A wire network of nine cells at flux 1/2 per square

1 · · ·
2 3 4 ·
5 6 7 7
5 8 9 ·

Equal digits mark the unit squares of one cell, and thin wires follow the cells' outlines. With f = 1/2 flux quanta per square, bound the lowest eigenvalue λ of (−i d/ds − a)², where a is the vector potential along a wire and junctions are Kirchhoff. In a superconductor, λ sets the Little–Parks shift of Tc.

Bounds are rounded outwards (lower ones down, upper ones up). Percentages come from the printed bounds.

From the picture's lower left corner, the junctions are at A(0, 3), B(1, 3), C(2, 3), D(0, 2), E(1, 2), F(2, 2), G(3, 2), H(1, 1), I(2, 1), J(3, 1), K(1, 0), L(2, 0). A ring of length P whose flux is δ from an integer costs at least (2πδ/P)². Share out each wire's kinetic energy among rings:

cells enclosed | wires | P | flux | level | share | share×level ≥
1 | AB AB′ | 4 | 1/2 | π²/16 | 1/4 | 0.154
2 | AB AD BE DE | 4 | 1/2 | π²/16 | 1/4 | 0.154
3 | BC BE CF EF | 4 | 1/2 | π²/16 | 1/4 | 0.154
4 | CF CG FG | 4 | 1/2 | π²/16 | 1/4 | 0.154
8 | HI HK IL KL | 4 | 1/2 | π²/16 | 1/4 | 0.154
9 | IJ IL JL | 4 | 1/2 | π²/16 | 1/4 | 0.154
2, 5 | AB AD BE DK EH HK | 8 | 3/2 | π²/64 | 1/2 | 0.077
4, 7 | CF CG FI GJ IJ | 8 | 3/2 | π²/64 | 1/2 | 0.077
5, 6 | DE DK EF FI HI HK | 8 | 3/2 | π²/64 | 1/4 | 0.038
5, 8 | DE DK EH HI IL KL | 8 | 3/2 | π²/64 | 1/4 | 0.038
6, 7 | EF EH FG GJ HI IJ | 8 | 3/2 | π²/64 | 1/4 | 0.038
7, 9 | FG FI GJ IL JL | 8 | 3/2 | π²/64 | 1/4 | 0.038

No wire's shares may exceed 1 in all, and each wire collects share×level from every ring through it. The phase θ is for later.

wire | cells beside it | ℓ | θ = 2πf∫x dy | share used | cost per probability
AB | 1, 2 | 1 | 0 | 1 | 0.154 + 0.154 + 0.077 = 0.385
AB′ | 1 | 3 | −π | 1/4 | 0.154
AD | 2 | 1 | 0 | 3/4 | 0.154 + 0.077 = 0.231
BC | 3 | 1 | 0 | 1/4 | 0.154
BE | 2, 3 | 1 | −π | 1 | 0.154 + 0.154 + 0.077 = 0.385
CF | 3, 4 | 1 | −2π | 1 | 0.154 + 0.154 + 0.077 = 0.385
CG | 4 | 2 | −3π | 3/4 | 0.154 + 0.077 = 0.231
DE | 2, 5 | 1 | 0 | 3/4 | 0.154 + 0.038 + 0.038 = 0.230
DK | 5 | 3 | 0 | 1 | 0.077 + 0.038 + 0.038 = 0.153
EF | 3, 6 | 1 | 0 | 3/4 | 0.154 + 0.038 + 0.038 = 0.230
EH | 5, 6 | 1 | −π | 1 | 0.077 + 0.038 + 0.038 = 0.153
FG | 4, 7 | 1 | 0 | 3/4 | 0.154 + 0.038 + 0.038 = 0.230
FI | 6, 7 | 1 | −2π | 1 | 0.077 + 0.038 + 0.038 = 0.153
GJ | 7 | 3 | −4π | 1 | 0.077 + 0.038 + 0.038 = 0.153
HI | 6, 8 | 1 | 0 | 1 | 0.154 + 0.038 + 0.038 + 0.038 = 0.268
HK | 5, 8 | 1 | −π | 1 | 0.154 + 0.077 + 0.038 = 0.269
IJ | 7, 9 | 1 | 0 | 1 | 0.154 + 0.077 + 0.038 = 0.269
IL | 8, 9 | 1 | −2π | 1 | 0.154 + 0.154 + 0.038 + 0.038 = 0.384
JL | 9 | 2 | −3π | 1/2 | 0.154 + 0.038 = 0.192
KL | 8 | 1 | 0 | 1/2 | 0.154 + 0.038 = 0.192

The cheapest wire bounds the whole, so λ ≥ 0.153, set by DK, EH, FI and GJ. From above, London's trial state has constant modulus. If its phase winds (0, 1, 0, 1, 1, 1, 1, 0, 1) times around the cells, its loop currents 2πj obey Kirchhoff's equations, with lengths as resistances and winding − flux as the source:

4j₁ − j₂ = −1/2
−j₁ + 4j₂ − j₃ − j₅ = 1 − 1/2
−j₂ + 4j₃ − j₄ − j₆ = −1/2
−j₃ + 4j₄ − j₇ = 1 − 1/2
−j₂ + 6j₅ − j₆ − j₈ = 1 − 1
−j₃ − j₅ + 4j₆ − j₇ − j₈ = 1 − 1/2
−j₄ − j₆ + 6j₇ − j₉ = 1 − 1
−j₅ − j₆ + 4j₈ − j₉ = −1/2
−j₇ − j₈ + 4j₉ = 1 − 1/2

Thus j ≈ (−0.1005, 0.0978, −0.0362, 0.1320, 0.0280, 0.1253, 0.0641, −0.0548, 0.1273), and Σj×(right side) ≈ 0.3370. Times 4π², over the total length 28, this gives λ ≤ 0.4752. The windings (0, 1, 0, 1, 1, 0, 1, 1, 0) give the next-lowest value, 0.5013.

Solving on each wire gives an exact count. The levels below k² number Σ⌊kℓ/π⌋ plus the negative pivots of the Hermitian matrix with diagonal Σ cot kℓ and off-diagonals −Σexp(iθ)/sin kℓ.

Here every kℓ is below π, so only the pivots count.

k | pivots, A to L | count
0.54 | 3.29, 4.68, 3.06, 2.05, 4.32, 4.87, 1.37, 3.97, 5.09, 0.423, 1.03, 0.0032 | 0
0.5401 | 3.29, 4.68, 3.06, 2.05, 4.32, 4.87, 1.37, 3.97, 5.09, 0.422, 1.03, −0.0031 | 1

The count gives 0.29160 ≤ λ ≤ 0.29171. The rings reach 52% of that upper bound, and London's exceeds it by 63%.

The three methods at this and other fields:

flux f | rings' bound, best shares | λ | London's bound | windings
1/20 | 0.0171 | 0.0290 to 0.0291 | 0.0295 | (0, 0, 0, 0, 0, 0, 0, 0, 0)
1/10 | 0.0505 | 0.108 to 0.109 | 0.118 | (0, 0, 0, 0, 0, 0, 0, 0, 0)
1/5 | 0.103 | 0.222 to 0.223 | 0.248 | (0, 0, 0, 0, 1, 0, 1, 0, 0)
3/10 | 0.120 | 0.260 to 0.261 | 0.355 | (0, 0, 1, 0, 1, 0, 1, 0, 0)
2/5 | 0.0631 | 0.276 to 0.277 | 0.431 | (0, 0, 1, 0, 1, 0, 1, 1, 0)
1/2 | 0.154 | 0.29160 to 0.29171 | 0.476 | (0, 1, 0, 1, 1, 1, 1, 0, 1)